Casimir bounds for Cu₈ as a triangulated polyhedron with 8 vertices

All 8 sites are Cu²⁺ (s = 1/2). H = Σ J Sᵢ·Sⱼ over 18 bonds (model values, cm⁻¹):
J = 100 on 2–3, 2–4, 2–5, 2–7, 3–4, 3–7, 3–8, 4–5, 4–8, 5–7, 5–8, 7–8
J = −20 on 1–2, 1–3, 1–7, 5–6, 6–7, 6–8
Bound E₀, the lowest of its 256 energies, by splitting H into solvable pieces.

Bounds are rounded outwards (lower ones down, upper ones up). Gaps, the slack and its shares come from the printed numbers.

If H is a sum of pieces, E₀ is at least the sum of their lowest eigenvalues. S(A) sums the spins on the sites A, so S(A)² = Σ s(s+1) + 2Σ Sᵢ·Sⱼ. Two such spins of sizes a and b, coupled to c (written a ⊗ b → c), have S(A)·S(B) = [c(c+1) − a(a+1) − b(b+1)]/2. Images are under the 4 symmetries generated by (2 3)(5 8) and (1 6)(2 5)(3 8).

Minimizing each bond, E₀ ≥ −6×20×(1/2)×(1/2) − 12×100×(1/2)×(1/2 + 1) = −930. That would need S₂·S(3,4,5,7) = −4×0.75 = −3, below its minimum −1.5.

A star is a site with some of its neighbours. A linear program shares the couplings among stars:
  50 S₂·S(3,4,5,7) ≥ −50×(1/2)×(2 + 1) = −75; likewise S₃·S(2,4,7,8), S₅·S(2,4,7,8) and S₈·S(3,4,5,7)
  50 S₄·S(2,3,5,8) ≥ −50×(1/2)×(2 + 1) = −75
  50 S₇·S(2,3,5,8) ≥ −50×(1/2)×(2 + 1) = −75
  −20 S₁·S₂ ≥ −20×(1/2)×(1/2) = −5; likewise S₁·S₃, S₅·S₆ and S₆·S₈
  −20 S₁·S₇ ≥ −20×(1/2)×(1/2) = −5; likewise S₆·S₇
Pairs in several pieces get their full J: 2×50 = 100 on 2–3, 2–4, 2–5, 2–7 (and pairs equivalent by symmetry). So E₀ ≥ −4×75 − 75 − 75 − 4×5 − 2×5 = −480. No weights do better: ⟨Sᵢ·Sⱼ⟩ = 0.25 on 1–2, 1–3, 1–7, 5–6, 6–7, 6–8; −0.25 on 2–3, 5–8; −0.375 on 2–4, 2–7, 3–4, 3–7, 4–5, 4–8, 5–7, 7–8; −0.5 on 2–5, 3–8 obeys all such inequalities at this energy. But it makes S(2,4,5)² = 2.25 + 2×(−2×0.375 − 0.5) = −0.25, below its minimum 0.75.

Adding triangles and tetrahedra:
  50 S(2,3,7)² ≥ 50×(1/2)×(3/2) = 37.5; likewise S(5,7,8)²
  50 S(2,4,5)² ≥ 50×(1/2)×(3/2) = 37.5; likewise S(3,4,8)²
  −20 S₁·S₂ ≥ −20×(1/2)×(1/2) = −5; likewise S₁·S₃, S₅·S₆ and S₆·S₈
  −20 S₁·S₇ ≥ −20×(1/2)×(1/2) = −5; likewise S₆·S₇
Subtract the squares' s(s+1) terms, 600×0.75 = 450. So E₀ ≥ 2×37.5 + 2×37.5 − 4×5 − 2×5 − 450 = −330. Bicliques such as S(2,8)·S(3,4,5,7) gain nothing.

S(A)², S(B)² and S(A)·S(B) commute, so mixed pieces are solvable too, bonded or not:
  −20 S₁·S(2,3,7) + 25 S(2,3,7)² is least at 1/2 ⊗ 1/2 → 1: −20×0.25 + 25×0.75 = 13.75 [2 images]
  25 S(2,4)·S(3,5) + 25 S(2,4)² is least at 1 ⊗ 1 → 0: 25×(−2) + 25×2 = 0 [4 images]
  25 S(2,5,7)² ≥ 25×(1/2)×(3/2) = 18.75; likewise S(3,7,8)²
Pairs in several pieces get their full J: 50 + 2×25 = 100 on 2–3, 2–4, 2–5; 2×50 = 100 on 2–7 (and pairs equivalent by symmetry). Subtract the squares' s(s+1) terms, 500×0.75 = 375. So E₀ ≥ 2×13.75 + 2×18.75 − 375 = −310.

Any state's mean energy bounds E₀ from above. A collinear state with 3, 5 down frustrates 1–3, 2–4, 2–7, 4–8, 5–6, 7–8 and gives −8×25 − 4×5 + 2×5 + 4×25 = −110. In a coupled state Sᵢ acts as gᵢS(A) (projection theorem), with g = 1 at first. Joining A to B adds the energy K times the product S(A)·S(B), where K = Σ J gᵢgⱼ over the bonds between them:
  Align S(2,8) to 1: g = 1/2.
  Align S(3,5) to 1: g = 1/2.
  Align S(4,7) to 1: g = 1/2.
  S₁ with S₆, 1/2 ⊗ 1/2 → 0: product (0 − 0.75 − 0.75)/2 = −0.75, K = 0, energy 0.
  S(3,5) with S(4,7), 1 ⊗ 1 → 1: product (2 − 2 − 2)/2 = −1, K = 4×100×(1/2)×(1/2) = 100, energy −100; g scales by 1/2 and 1/2.
  S(2,8) with S(3,4,5,7), 1 ⊗ 1 → 0: product (0 − 2 − 2)/2 = −2, K = 8×100×(1/4)×(1/2) = 100, energy −200.
So E₀ ≤ −100 − 200 = −300, with S = 0.

method | certified E₀ | relative gap to −300.907
18 bonds | ≥ −930.00 | 209%
+ 180 stars | ≥ −480.00 | 60%
+ 16 triangles and tetrahedra | ≥ −330.00 | 9.7%
+ 48 bicliques | ≥ −330.00 | 9.7%
8 pieces as above | ≥ −310.00 | 3.0%
SDP, ⟨O†O⟩ ≥ 0 for O linear in the spins (11 moments, <0.1 s) | ≥ −453.01 | 51%
SDP, O quadratic (74 moments, 0.1 s) | ≥ −300.999 | 0.031%
collinear | ≤ −110.00 | 63%
coupled | ≤ −300.00 | 0.30%
diagonalization (blocks ≤ 28, <0.1 s) | −300.908 to −300.907 | 0

Uncertified ⟨Sᵢ·Sⱼ⟩, averaged over images, in the ground state (coupled state in brackets): 0.022 (0.000) on 1–2, −0.001 (0.000) on 1–7, −0.250 (−0.250) on 2–3, −0.249 (−0.250) on 2–4, −0.248 (−0.250) on 2–5, −0.250 (−0.250) on 2–7. The last split's slack, −300.907 + 310 = 9.093, divides among its pieces by how far their means in that state (from unrounded correlations) exceed their minima:
piece | mean | minimum | share with images
−20 S₁·S(2,3,7) + 25 S(2,3,7)² | 17.93 | 13.75 | 92%
25 S(2,4)·S(3,5) + 25 S(2,4)² | 0.11 | 0 | 5%
25 S(2,5,7)² | 18.90 | 18.75 | 3%

Diagonalization finds S = 0 for the ground state. It puts other total spins, led by 1, above −300.652, so at least 0.255 cm⁻¹ higher.